The S1–C3 spin correlation in thiopyrylium from energy bounds alone

Thiopyrylium, C₅H₅S⁺, is the planar ring S–CH–CH–CH–CH–CH, numbered 1 to 6 in that order. The ring atoms lie on a circle in the yz plane, with z pointing from its centre to S1 and numbers increasing from +z towards +y, and outside bonds are radial. Its bonds, and their symmetric copies, are S1–C2 = 1.69, C2–C3 = 1.39, C3–C4 = 1.40 and C–H = 1.09 Å. Ĥ is the Coulomb Hamiltonian of 6 π electrons (44 more are frozen) in 6 orbitals: π₁² π₂² π₃² of Hartree–Fock (RHF) in cc-pVDZ, and the 3 virtual π combinations closest to the STO-3G space. Its rounded integrals define a finite-basis problem, not the continuum one. Energies are in mEh, with totals counted from E(RHF) = −589.526 Eh. The Fock levels are π₁ −734 (33% on S1), π₂ −587 (40% on S1), π₃ −575 (28% each on C2 and C6), π₄ −97 (29% on C4), π₅ 9 (28% each on C3 and C5) and π₆ 198 (30% on C4). Percentages are uncertified weights of orbitals on atoms and, below, of vectors in excitations i → a of the RHF determinant (only the largest are listed).

ψ is the lowest of 95 ¹A₁ states (in C₂v), and A is the S1–C3 spin correlation, the scalar product of the π spins on the two atoms, averaged over its C₂v images. Operators are projected on these states. Atomic orbitals are the valence STO-3G functions, projected on the active orbitals and Löwdin-orthogonalized. Enclose ⟨A⟩ in ψ from the concavity of the lowest energy of Ĥ + λA, using a sharp floor under the second level and these trial states, found anew at each λ in fixed orbitals: configuration interaction truncated by excitation rank. Bounds are rounded outwards. Widths are taken from the printed bounds; other table entries, intermediate steps and diagnostics use unrounded values.

As exceptions, the worked example's bounds on ⟨A⟩, its δ, each λ* and ratios quoted in the text come from the printed numbers. The Ritz bound U is rounded up, and Temple's L down.

The RHF value is −0.00244. A's spectrum lies between A₋ = −0.5 and A₊ = 0.25. With ψ as a trial state, the lowest ¹A₁ level of Ĥ + λA obeys E₀(λ) ≤ E₀(0) + λ⟨A⟩. So ⟨A⟩ is enclosed by a Ritz bound U ≥ E₀(0) and Temple's L = E − σ²/(β − E) ≤ E₀(±λ), where E and σ are a trial state's mean energy and spread. β is the second level (at λ = 0, 72% π₂ → π₄) rounded down, and is proved by an untimed Cholesky factorization after lifting the lowest state. λ is in mEh.

CISDT (64 functions) has U = −58.8. At λ = 500, L = −51.98 − 46.842²/(129 + 51.98) ≈ −64.2, so ⟨A⟩ ≥ (−64.2 + 58.8)/500 ≈ −0.02. At λ = −500, L = −82.42 − 88.877²/(204 + 82.42) ≈ −110.0, so ⟨A⟩ ≤ (−58.8 + 110.0)/500 ≈ 0.11.
λ | E | σ | β | L | ⟨A⟩
−2000 | −219.3 | 228 | 147 | −361.0 | ≤ 0.16
−1000 | −118.6 | 130 | 184 | −174.4 | ≤ 0.12
−500 | −82.4 | 88.9 | 204 | −110.0 | ≤ 0.11
−200 | −66.6 | 69.0 | 213 | −83.6 | ≤ 0.13
−100 | −62.4 | 63.3 | 214 | −77.0 | ≤ 0.19
0 | −58.8 | 58.3 | 214 | −71.4 | –
100 | −55.9 | 54.0 | 209 | −67.0 | ≥ −0.09
200 | −53.7 | 50.6 | 199 | −63.9 | ≥ −0.03
500 | −52.0 | 46.8 | 129 | −64.2 | ≥ −0.02
1000 | −74.8 | 90.9 | −48 | −382.7 | ≥ −0.33
2000 | −429.1 | 295 | −314 | −1186.7 | ≥ −0.57

Summed over excited states, the uncertified curvature −E₀″(0) is χ = 2×0.0405²/275 (72% π₂ → π₄) + 2×0.0427²/327 (40% π₁ → π₄) + 2×0.0536²/573 (30% π₂ π₃ → π₄ π₅) + 2×0.0711²/695 (15% π₂² → π₄ π₆) + … ≈ 7.44×10⁻⁵. If the uncertainty δ = U − L(0) = 12.6 and χ stayed constant, ±λ would give a width of 2δ/λ + χλ, which is least, 0.087, at λ* = √(25.2/(7.44×10⁻⁵)) ≈ 580. At the two best λ, though, E − L is 12 and 28. Of the actual 0.13, rounding aside, about 58% comes from the errors of L, 34% from curvature and the rest from the error of U. Upper bounds E cannot replace L: doing so at λ = ±50 would claim [0.0308, 0.0341], and miss the true 0.0367.

For each trial space, trying round λ in a range set by λ*, the excitation gap and A's spread, and with the width in units of 0.0391, the distance from RHF's −0.0024 to the uncertified true 0.0367:
trial | dimension | ms each | δ | λ* | best λ tried | lower | upper | width
RHF | 1 | <0.1 | 220 | 2400 | 500, −1000 | A₋ | A₊ | 19
CISD | 31 | 0.4 | 15 | 640 | ±500 | −0.03 | 0.11 | 3.6
CISDT | 64 | 0.5 | 13 | 580 | ±500 | −0.02 | 0.11 | 3.3
CISDTQ | 89 | 0.7 | 0.20 | 73 | ±100 | 0.031 | 0.044 | 0.33
CISDTQ5 | 94 | 0.7 | 0.16 | 66 | ±50 | 0.031 | 0.043 | 0.31

From CISDT to CISDTQ5, δ shrinks 81-fold and the width 11-fold. The RHF value, −0.0024, is first excluded by CISDTQ, and CISDTQ5 proves that correlation in this space raises ⟨A⟩ by 0.033 to 0.046. ⟨A⟩ is positive, as CISDTQ is the first to prove; RHF has it wrong.